The second P° level of three bosons on a centre of charge 6, by projecting the repulsion

Three identical spinless bosons of unit mass and charge −1 move around a fixed charge Z = 6. In the continuum and in atomic units, H = Σᵢ(pᵢ²/2 − 6/rᵢ) + Σᵢ<ⱼ 1/rᵢⱼ. The sector P° has L = 1 and odd parity, with multiplets at E₁ ≤ E₂ ≤ …. Enclose E₂.

Bounds and ranges are rounded outwards (lower ends down, upper ends up), with the blocks' levels rounded down. The shares kept and each step's gap come from the printed numbers.

Without repulsion the orbitals lie at −18/n², and P° begins with 1s²2p at −40.5; 1s²3p at −38; 1s²4p at −37.125. So E₂ ≥ −38. As Z → ∞ the second level becomes 1s²3p. The hydrogenic Slater integrals of 1s²3p, in units of Z, are F⁰ = 5/8 for 1s²; F⁰ = 1783/16384, G¹ = 891/65536 for 1s3p.

For a projector P on pair functions, Cauchy–Schwarz gives 1/r₁₂ ≥ P(P r₁₂ P)⁻¹P (Bazley). With a single function this replaces ⟨1/r₁₂⟩ by 1/⟨r₁₂⟩. At Z = 6 the three pairs of 1s²3p P° are:
pair | number | ⟨1/r₁₂⟩ | ⟨r₁₂⟩ | share kept
1s² S | 1 | F⁰ = 3.750 | 0.3646 | 73%
1s3p P° | 2 | F⁰ + G¹/3 = 0.6801 | 2.097 | 70%
Summed over pairs, that keeps 3.70 of a repulsion of 5.11.

Let P cover all pairs from 1s, 2p–3p, so that a boson outside this set feels no repulsion. Lower all omitted orbitals of each l to the first of them, written for instance ≥4p (Fox). This comparison Hamiltonian splits into blocks. The inner block, with all three in the set, has eight states, starting at −35.380 and −34.134. The others have infinitely degenerate levels. Here are the lowest few, one for each symmetry of the core, which is named by its largest component:
1s² S + ≥4p: −33.243 − 18/16 ≥ −34.368
1s2p P° + ≥2s: −21.283 − 18/4 ≥ −25.783
The first undercuts −34.134, so E₂ ≥ −34.368.

Next we add hydrogenic shells or compact orbitals r^(l+j) exp(−12r), j = 0, 1, …, whose one-boson levels are also replaced by lower bounds. Compact (1,1) means one s and one p in all. At each step E₂ lies above the lesser of the two block columns, and below full CI in the same orbitals, all verified in interval arithmetic. Gaps are relative to 4.720, the best CI energy's rise above −38, and times leave out the integrals and the other moves.
step | added | states | inner block's second level | lowest other block | CI | gap | seconds | other moves tried, and their gaps
1 | 1s, 2p–3p | 8 | −34.134 | S + ≥4p at −34.368 | −32.387 | 42% | 0.05 | –
2 | 4p | 21 | −34.177 | S + ≥5p at −33.961 | −33.099 | 23% | 0.03 | compact (1,1): 28%
3 | compact (1,1) | 52 | −33.633 | S + ≥5p at −33.418 | −33.166 | 9.9% | 0.03 | 5p: 23%
4 | compact (2,2,1) | 130 | −33.455 | S + ≥5p at −33.252 | −33.235 | 4.7% | 0.06 | 5p: 9.8%
5 | compact (3,3,2,1) | 325 | −33.394 | S + ≥5p at −33.204 | −33.261 | 2.8% | 0.2 | 5p: 4.5%; 3d: 4.7%
6 | compact (5,4,3,2) | 751 | −33.365 | S + ≥5p at −33.185 | −33.271 | 2.0% | 0.1 | 5p: 2.7%; 3d: 2.8%
7 | compact (7,6,5,4,3) | 2829 | −33.336 | S + ≥5p at −33.167 | −33.278 | 1.2% | 0.3 | 5p: 1.9%; 3d: 2.0%
8 | 5p | 3186 | −33.334 | S + ≥6p at −32.946 | −33.280 | 1.1% | 0.4 | 3d: 1.2%
9 | 6p | 3578 | −33.333 | S + ≥7p at −32.814 | −33.280 | 1.1% | 0.4 | 3d: 1.1%
Step 2 moves the limiting block's ≥4p to ≥5p, worth 18(1/16 − 1/25) = 0.405, and the bound, now set by the inner block, gains 0.191. Thus −33.333 ≤ E₂ ≤ −33.280, from step 9.

These diagnostics are uncertified, and use unrounded values. The last CI state's repulsion of 4.32 comes mainly from the pair symmetries below. The fourth column is the share that the projection misses in each step's own CI state. The last is how far the second inner level, whichever state that then is, falls if this symmetry's repulsion is dropped.
symmetry | pairs | repulsion | missed at steps 1–9 | fall
S | 1.00 | 3.44 | 26%, 26%, 6.4%, 3.0%, 2.1%, 1.7%, 1.2%, 1.2%, 1.2% | 3.55
P° | 2.00 | 0.875 | 33%, 6.1%, 3.9%, 2.1%, 1.2%, 0.85%, 0.54%, 0.48%, 0.47% | 1.11
In all 0.044 is missed, 91% of it in S pairs, against a last gap of 0.053. Traces aside, the CI state (in brackets, the inner block's) has 1.999 (1.999) s and 1.001 (1.001) p bosons, and in unscreened orbitals it includes 47% (51%) 1s²3p, 44% (40%) 1s²4p, 6.7% (6.8%) 1s²2p and 0.52% (0.45%) 1s²5p.

The P° continuum starts at the lowest S level of two bosons, which a separate calculation puts in [−32.407, −32.406]. So E₂ is bound by 0.873 to 0.927. Step 9's other eigenvalues put E₁ in [−34.423, −34.366]. With the inner block's next level in place of its second, the lower bound on E₃ first clears −33.280 at step 4, with −33.252, and reaches −32.947 at step 9, which proves E₃ − E₂ ≥ 0.333.

Beyond first order, Δ = E₂ + (19/18)Z² − 0.85172Z lies in [−0.444, −0.390]. Projection and CI at other charges give:
Z = 4 (1s, 2p–6p, 3d + 25 compact): E₂ in [−13.900, −13.874], Δ in [−0.418, −0.391]
Z = 10 (1s, 2p–7p + 25 compact): E₂ in [−97.535, −97.422], Δ in [−0.497, −0.383]